Free energy of a spin-1/2 Heisenberg cluster on a ring of 12

Quantum spins a, b, c, d, e, f, g, h, i, j, k, l of size 1/2 have H = ΣJ S·S′ = a·b + c·d + e·f + g·h + i·j + k·l + 3 (a·l + b·c + d·e + f·g + h·i + j·k). With ħ and Boltzmann's constant 1, bound F = −T ln Z at T = 2.

Bounds are rounded outwards (lower ones down, upper ones up), and the gaps between them come from the printed numbers.

There are 2¹² = 4096 states. With X = S(S + 1) = 3/4, the means mₙ of Hⁿ over them are m₁ = 0, m₂ = ΣJ²XX′/3 = (6×(3/4)² + 6×9×(3/4)²)/3 = 45/4 and, with no triangles, m₃ = −ΣJ³XX′/6 = −(6×(3/4)² + 6×27×(3/4)²)/6 = −63/4. Exact integer traces give the next ones as 11457/32, −24795/16, 639693/32, −9656451/64.

Adding angular momenta, a·b ≥ −3/4, 3 a·l ≥ −9/4, 3 b·c ≥ −9/4, c·d ≥ −3/4, 3 d·e ≥ −9/4, e·f ≥ −3/4, 3 f·g ≥ −9/4, g·h ≥ −3/4, 3 h·i ≥ −9/4, i·j ≥ −3/4, 3 j·k ≥ −9/4 and k·l ≥ −3/4, so H ≥ −18. Parallel spins give the ceiling 6.

Z/4096 is the mean over the spectrum of φ(x) = exp(−(1/2)x), whose derivatives alternate in sign. A Gauss, Radau or Lobatto rule replaces the spectrum by a few weighted nodes with the same first K moments. It fixes none, one or both of those two ends as nodes, and the others are the roots of an orthogonal polynomial. By Hermite's remainder it overestimates Z if it has a node at −18, and otherwise underestimates it.
K = 2: Radau gives (5/149) φ(−18) + (144/149) φ(5/8) ≈ 271.9 + 0.7, so F ≥ −27.852.
   Radau gives (16/21) φ(−15/8) + (5/21) φ(6) ≈ 1.9456 + 0.0119, so F ≤ −17.978.
K = 3: Lobatto gives 0.009579 φ(−18) + 0.7978 φ(−53/43) + 0.1926 φ(6) ≈ 77.62 + 1.48 + 0.01, so F ≥ −25.378.
   Gauss, from the roots of 20x² + 28x − 225, gives 0.39785 φ((−7 − √1174)/10) + 0.6021 φ((−7 + √1174)/10) ≈ 3.131 + 0.154, so F ≤ −19.014.
K = 4: Radau, from the roots of 1704x² + 400x − 17929, gives 0.0023550 φ(−18) + 0.4743 φ(−3.363) + 0.52339 φ(3.128) ≈ 19.08 + 2.55 + 0.11, so F ≥ −22.794.
   Radau, from the roots of 104x² + 496x − 513, gives 0.2174 φ(−5.643) + 0.6768 φ(0.8741) + (219/2069) φ(6) ≈ 3.653 + 0.437 + 0.005, so F ≤ −19.455.
K = 5: Lobatto, from the roots of 1496x² + 5256x − 9695, gives 0.00079324 φ(−18) + 0.28160 φ(−4.8497) + 0.6273 φ(1.336) + 0.09027 φ(6) ≈ 6.428 + 3.182 + 0.322 + 0.004, so F ≥ −21.228.
   Gauss, from the roots of 9928x³ + 41304x² − 258133x − 308304, gives 0.10051 φ(−7.1794) + 0.57353 φ(−1.0603) + 0.3260 φ(4.079) ≈ 3.641 + 0.975 + 0.042, so F ≤ −19.712.
K = 6: Radau, from the roots of x³ + 2.557858x² − 26.37668x − 14.19298, gives 0.00025691 φ(−18) + 0.143098 φ(−6.35627) + 0.5758 φ(−0.5174) + 0.28085 φ(4.316) ≈ 2.0818 + 3.4346 + 0.7458 + 0.0325, so F ≥ −20.315.
   Radau, from the roots of x³ + 8.344x² − 6.048x − 51.69, gives 0.050783 φ(−8.3246) + 0.43149 φ(−2.5016) + 0.4560 φ(2.482) + 0.06169 φ(6) ≈ 3.261 + 1.507 + 0.132 + 0.003, so F ≤ −19.815.

Twenty traces took 31 s. Gaps are relative to −T ln 4096 − F, which is 3.25 at the last row's midpoint, and some odd K are skipped.
K | F ≥ | F ≤ | gap
6 | −20.315 | −19.815 | 15%
7 | −20.025 | −19.865 | 4.9%
8 | −19.919 | −19.880 | 1.2%
9 | −19.898 | −19.886 | 0.37%
10 | −19.8900 | −19.8877 | 0.071%
12 | −19.88840 | −19.88828 | 0.0037%
14 | −19.8883136 | −19.8883103 | 0.00010%
For the lower bound at K = 6, the floor −13.71 from a certified diagonalization gives −20.022.

The susceptibility has χT = tr M²e^(−H/T)/Z, with M = ΣSᶻ. The same rules bound that trace, on the spectrum weighted by M², and it is divided by the opposite bound on Z. The mean of M² over all states is ΣX/3 = 3, that of M²H is (2/9)ΣJXX′ = 3, and higher powers of H give 129/4, 48, 26025/32, 10131/32. With K = 12:
T | F ≥ | F ≤ | χT ≥ | χT ≤
8 | −67.285 | −67.284 | 2.615 | 2.616
4 | −34.821 | −34.820 | 2.222 | 2.223
2 | −19.889 | −19.888 | 1.487 | 1.488
1 | −14.70 | −14.59 | 0.47 | 0.57
1/2 | −15.54 | −13.51 | 0.0009 | 15.31